Two bosons and an impurity in a one-dimensional trap

Two identical bosons A of mass 1 and an atom B of mass 2 move on a continuous line, each in a harmonic trap with ħ = ω = 1. Pairs repel by gδ(x − x′), with g(AA) = 2 and g(AB) = 10. E is the third level of odd parity of the internal motion, without the centre of mass's ½.

Bounds are rounded outwards (lower ones down, upper ones up). Gaps come from the printed numbers.

In mass-scaled coordinates this is a plane oscillator, where a pair of reduced mass μ makes a δ line of strength γ = g√μ: 2√(1/2) = 1.4142 for AA and 10√(2/3) = 8.1650 for AB. Each ordering fills a wedge of angle φ, with cos²φ = (1/2) × (2/3)/1² = 1/3 (54.736°) for AAB and cos²φ = (2/3) × (2/3)/2² = 1/9 (70.529°) for ABA. Free levels are 2, 4, 4, 6, 6, 6, 8, 8, …, and hard cores on all three pairs give 3 + 180°/54.736° in AAB, so 4 ≤ E ≤ 6.289.

In the free states with (3, 0) and (1, 2) quanta along and across AA, √π V = 1.4142 × [[1, 0], [0, 1/2]] + 2 × 8.1650 × [[7/27, −0.0642], [−0.0642, 11/18]] ≈ [[5.648, −1.048], [−1.048, 10.687]], with eigenvalues 5.439 and 10.896, so first order estimates 4 + 10.896/√π = 10.147, beyond even the hard-core value.

Weinstein weakens each line by letting it act on only n Hermite modes. With G their free resolvent, each negative eigenvalue of 1/γ + G(ε) is a level lifted above ε. Take ε = 4.93 and the mode x exp(−x²/2), which leaves 3.43 for the motion across. On one line G = Γ(−1.465)/2Γ(−0.965) = −0.0419. Between lines whose directions differ by θ, √π G = Σⱼ C(2j, j) 4⁻ʲ cos²ʲ⁻¹θ (cos²θ − 2j sin²θ)/(2j + 2 − ε):
AA and AB, θ = 54.736°: √(1/3) × [−1/2.93 + (1/2)/0.93 − (7/24)/1.07 − (55/432)/3.07 − (175/3456)/5.07 + …], so the whole series gives G = −0.0429
AB and the other AB, θ = 180° − 70.529°: −√(1/9) × [−1/2.93 + (5/6)/0.93 − (31/216)/1.07 − (235/11664)/3.07 − 0.00263/5.07 + …], so G = −0.0778.
On AA and the normalized sum of the AB modes (whose coupling to AA gains √2), 1/γ + G = [[0.7071 − 0.0419, −0.0607], [−0.0607, 0.1225 − 0.0419 − 0.0778]], with eigenvalues −0.0027 and 0.671. Of three free levels under 4.93, two can stay, so E ≥ 4.93. At 4.98, [[0.695, −0.077], [−0.077, 0.042]] lifts zero of three, too few.

Rayleigh–Ritz with polynomials in each wedge's polar coordinates gives upper bounds. Gaps are relative to the shift from 4, about 1.81.
n | trial functions | lower | upper | gap | time
1 | hard cores | 4.93 | 6.29 | 75% | 40 ms
2 | hard cores | 5.74 | 6.29 | 30% | 50 ms
4 | 40 | 5.8143 | 5.8170 | 0.15% | 60 ms
8 | 84 | 5.8144470 | 5.8144483 | 7.2×10⁻⁵% | 80 ms
16 | 180 | 5.81444816 | 5.81444822 | 3.3×10⁻⁶% | 0.15 s
So 5.81444816 ≤ E ≤ 5.81444822. Eight modes give 5.644 without AA (whose trial ⟨V⟩ is 0.051) and 4.487 without AB (whose trial ⟨V⟩ is 0.299).

The same methods enclose the other low levels of this symmetry.
level | free | bounds (lower at n = 8) | all cores hard
lowest | 2 | [3.251012, 3.251090] | 1 + 180°/54.736° ≈ 4.289 in AAB
second | 4 | [5.16378, 5.16409] | 1 + 360°/70.529° ≈ 6.104 in ABA
fourth | 6 | [6.396452, 6.396456] | 1 + 360°/54.736° ≈ 7.577 in AAB
fifth | 6 | [7.09960, 7.10036] | 3 + 360°/70.529° ≈ 8.104 in ABA
sixth | 6 | [7.774760, 7.774773] | 5 + 180°/54.736° ≈ 8.289 in AAB

Scaling all couplings:
g(AA), g(AB) | lower at n = 16 | upper
0.2, 1 | 4.5215927 | 4.5215928
1, 5 | 5.4758468 | 5.4758470
4, 20 | 5.9754438 | 5.9754440
20, 100 | 6.099629 | 6.099660